Temple's bound with a proved gap for a 12-site piece of the triangular lattice in the Hubbard model

The sites, with one orbital each, lie on a triangular grid:

   1   2   3   4
 5   6   7   8   9
      10
    11  12

The 20 nearest-neighbour bonds are 1–2–3–4, 5–6–7–8–9, 10–11–12, 1–5, 1–6, 2–6, 2–7, 3–7, 3–8, 4–8, 4–9, 6–10, 7–10 and 10–12. The Hamiltonian is H = −t Σ hᵢⱼ + U Σ nᵢ↑nᵢ↓, where hᵢⱼ = Σσ (c†ᵢσ cⱼσ + h.c.) hops along a bond. Here t = −1 and U = 2, so energies are in units of |t|.

With four electrons and total spin 0, this finite lattice model has 1,716 multiplets, with energies E₀ ≤ E₁ ≤ …. We bound E₀ from both sides, using only products of the Hamiltonian with vectors.

Bounds are rounded outwards: lower ones (including Temple's ρ) down, and upper ones (the mean energies) up. Differences and percentages come from the printed numbers.

Temple's inequality says that a state with mean energy m and variance σ² gives E₀ ≥ m − σ²/(ρ − m), provided that m < ρ ≤ E₁. It follows from ⟨(H − E₀)(H − ρ)⟩ ≥ 0. A Ritz value for E₁ is an upper bound, so it can't serve as ρ. But the repulsion is positive, so no level Eⱼ falls as U grows, and at U = 0 all are known. The one-electron levels are −2.1427, −1.9250, −1.6691, −1.2697, −1, −0.8233, −0.4113, 0.0597, 0.9112, 1.9348, 2.5301 and 3.8052. Listing their occupations from the lowest up, the free singlets begin:

level | occupations | energy
E₀ | 22 | −8.1354
E₁ | 211 | −7.8795
E₂ | 121 | −7.6618
E₃ | 202 | −7.6236
E₄ | 2101 | −7.4801
E₅ | 112 | −7.4059
E₆ | 1201 | −7.2624

The free E₁ gives ρ = −7.880, but at U = 2 the best trial state has m = −7.439964, which is above it. So start from E₆ ≥ −7.263 and raise U in steps, with the start and the steps planned from the numerical low spectrum up to the final U. Eⱼ ≥ x means that at most j levels lie below x, so finding i of them in a window under x leaves at most j − i below the window, there and at all larger U. Residuals verify each value to 10⁻⁴ (0.03 s in all, without the planning).

U | known | eigenvalues found below that | conclusion
0.25 | E₆ ≥ −7.263 | −7.2872 | E₅ ≥ −7.288
0.6 | E₅ ≥ −7.288 | −7.2963, −7.3579, −7.3669 | E₂ ≥ −7.367
1.4 | E₂ ≥ −7.367 | −7.3809 | E₁ ≥ −7.381

So ρ = −7.381 is valid at U = 2, whereas such a chain from E₄ or E₅ is estimated to end near −7.51 or −7.43. The trial states are Lanczos vectors grown from the free ground singlet, which has Σ⟨nᵢ↑nᵢ↓⟩ = 0.0028 + 0.0777 + 0.0696 + 0.0248 + 0.0077 + 0.0647 + 0.2104 + 0.0316 + 0.0016 + 0.0359 + 2×0.0004 = 0.5276, and so m ≈ −8.1354 + 2×0.5276. The tridiagonal matrix begins with −7.08, −1.13, 0.72, 2.15, 4.72 on its diagonal and 1.19, 3.48, 4.25, 5.24 beside it. Lehmann's bound is Temple's for the vector of the same Krylov space that makes it highest. Widths are shares of the 0.360 that m gains in all.

Lanczos steps | m ≥ E₀ | σ² | ρ − m | Temple | width | Lehmann | width
0 | −7.080 | 1.41 | −0.301 | no bound | – | no bound | –
1 | −7.307 | 0.430 | −0.074 | no bound | – | no bound | –
2 | −7.376 | 0.193 | −0.005 | no bound | – | no bound | –
3 | −7.4047 | 0.115 | 0.0237 | −12.3 | 1360% | −10.7 | 915%
4 | −7.4188 | 0.0558 | 0.0378 | −8.90 | 411% | −8.29 | 242%
6 | −7.431 | 0.0192 | 0.050 | −7.82 | 108% | −7.62 | 53%
8 | −7.4367 | 0.00713 | 0.0557 | −7.57 | 37% | −7.491 | 15%
10 | −7.438 | 0.00332 | 0.057 | −7.497 | 16% | −7.459 | 5.8%
12 | −7.4395 | 0.00119 | 0.0585 | −7.460 | 5.7% | −7.4472 | 2.1%
15 | −7.43985 | 0.0001913 | 0.05885 | −7.4432 | 0.93% | −7.4413 | 0.40%
20 | −7.439936 | 0.0000504 | 0.058936 | −7.44080 | 0.24% | −7.44013 | 0.054%
25 | −7.439964 | 0.000010 | 0.058964 | −7.44014 | 0.049% | −7.440006 | 0.012%

Taking E₀ ≈ −7.439964, after eight steps the upper bound is off by 0.0033 and Temple's by 0.13. The inequality allows the admixed states to sit at ρ, 0.0590 above E₀, while their typical excitation energy σ²/(m − E₀) is 0.00713/0.0033 ≈ 2.2. The numerical E₁ ≈ −7.254 in place of ρ would narrow Temple's last bracket by a factor of 3.15. Temple's last bound is −7.44014, and Lehmann's best gives −7.440006 ≤ E₀ ≤ −7.439964. This singlet is nondegenerate, with the next at least 0.058964 higher.